A Delsarte–Yudin test of a cyclic code of length 12 and dimension 10 over GF(2) as a ground state of exp(−r²) on S¹¹

N = 1024 classical particles lie on the unit sphere in ℝ¹², and r is the chord between two. The energy E sums exp(−r²) over all 523776 pairs, and E₀ is its minimum. The candidate is the sequences of length 12 over GF(2) that obey the linear recurrence with characteristic polynomial z¹⁰ + z⁸ + z⁶ + z⁴ + z² + 1, with each symbol replaced by ±1 and the whole vector normalized.

Bounds are rounded outwards (lower ones down, upper ones up). Unlike other decimals, differences from a bound (also as percentages) use its printed value.

Words that differ in w places have the inner product 1 − (1/6)w. The code is linear, and listing it gives each word's partners as 30 at w = 2, 255 at w = 4, 452 at w = 6, 255 at w = 8, 30 at w = 10, 1 at w = 12.

With t = x·y = 1 − r²/2, a pair has f(t) = exp(2t − 2). The zonal polynomials of S¹¹ are P₁ = t, P₂ = (12t² − 1)/11, P₃ = (14t³ − 3t)/11, P₄ = (224t⁴ − 84t² + 3)/143, P₅ = (288t⁵ − 160t³ + 15t)/143, P₆ = (384t⁶ − 288t⁴ + 48t² − 1)/143, P₇ = (528t⁷ − 504t⁵ + 126t³ − 7t)/143, … Decimals are calculated from unrounded values, and then rounded.
t | partners n | f | P₂ | P₃ | P₄ | P₅
−1 | 1 | 0.01831564 | 1 | −1 | 1 | −1
−2/3 | 30 | 0.03567399 | 13/33 | −58/297 | 73/1053 | −14/3861
−1/3 | 255 | 0.06948345 | 1/33 | 13/297 | −289/11583 | −7/3861
0 | 452 | 0.1353353 | −1/11 | 0 | 3/143 | 0
1/3 | 255 | 0.2635971 | 1/33 | −13/297 | −289/11583 | 7/3861
2/3 | 30 | 0.5134171 | 13/33 | 58/297 | 73/1053 | 14/3861
So E/N = ½ Σ n f = 81.29907. The candidate's structure factors S_k = 1 + Σ n P_k are S₁ = 0, S₂ = 0, S₃ = 0, S₄ = 1024/351, S₅ = 0, S₆ = 2048/891, S₇ = 0, S₈ = 6656/4131, so it's a 3-design. Any configuration's S_k are sums of squares, and for h = Σ c_k P_k,
2E/N = 1024c₀ − h(1) + Σ n (f − h) + Σ_(k≥1) c_k S_k.
A bound needs h ≤ f and c₁, c₂, … ≥ 0.

In an ideal 7-design, the 1023 partners would have Σt = −1, Σt² = 253/3, Σt³ = −1, Σt⁴ = 121/7, Σt⁵ = −1, Σt⁶ = 33/7, Σt⁷ = −1. Gauss quadrature puts them at the roots of 32592t⁴ + 16016t³ − 9219t² − 3003t + 222, that is at −0.6869, −0.3355, 0.0632, 0.4678, with weights 23.64, 295.51, 531.11, 172.75. Let h touch f nearby. The divided differences of f at −2/3, −2/3, −1/3, −1/3, 0, 0, 1/2, 1/2 start, order by order, with 0.03567399, 0.07134799, 0.09024116, 0.06712328, 0.04140302, 0.01892472, 0.008141677, 0.002791079.
Newton's products expand as
t + 2/3 = 2/3 + P₁
(t + 2/3)² = 19/36 + (4/3) P₁ + (11/12) P₂
(t + 2/3)²(t + 1/3) = 31/108 + (139/126) P₁ + (55/36) P₂ + (11/14) P₃
(t + 2/3)²(t + 1/3)² = 851/4536 + (55/63) P₁ + (1441/864) P₂ + (11/7) P₃ + (143/224) P₄
(t + 2/3)²(t + 1/3)²t = 55/756 + (7727/18144) P₁ + (473/432) P₂ + (11/7) P₃ + (143/112) P₄ + (143/288) P₅
(t + 2/3)²(t + 1/3)²t² = 7727/217728 + (11/48) P₁ + (21307/31104) P₂ + (11/9) P₃ + (11297/8064) P₄ + (143/144) P₅ + (143/384) P₆
(t + 2/3)²(t + 1/3)²t²(t − 1/2) = 589/435456 + (227/12096) P₁ + (6017/62208) P₂ + (869/3024) P₃ + (8723/16128) P₄ + (3601/5184) P₅ + (143/256) P₆ + (13/48) P₇
So h = 0.1595706 + 0.3118414 P₁ + 0.2808915 P₂ + 0.1582935 P₃ + 0.06350961 P₄ + 0.01942057 P₅ + 0.004591006 P₆ + 0.0007559172 P₇. The slack f − h = (t + 2/3)²(t + 1/3)²t²(t − 1/2)² f⁽⁸⁾(ξ)/40320 is nonnegative, like every derivative of f. Hence E₀/N ≥ (1024c₀ − h(1))/2 ≈ (1024 × 0.1595706 − 0.9988741)/2, and
81.2007 ≤ E₀/N ≤ 81.2991.

These bounds differ by 0.0984, which is 31% of the 0.322 saved over random positions. Of the slack, under 0.1% comes from t = −1, 0.1% from t = 1/3, 0.3% from t = 2/3, 94.2% from S₄ and 5.4% from S₆.

Lower degrees give 69 (degree 1, contacts at −0.001), 75.9 (degree 2, contacts at −1, 0.082), 80.72 (degree 3, contacts at −0.293, 0.282), 81.07 (degree 4, contacts at −1, −0.212, 0.336), 81.19 (degree 5, contacts at −0.477, −0.025, 0.431) and 81.200 (degree 6).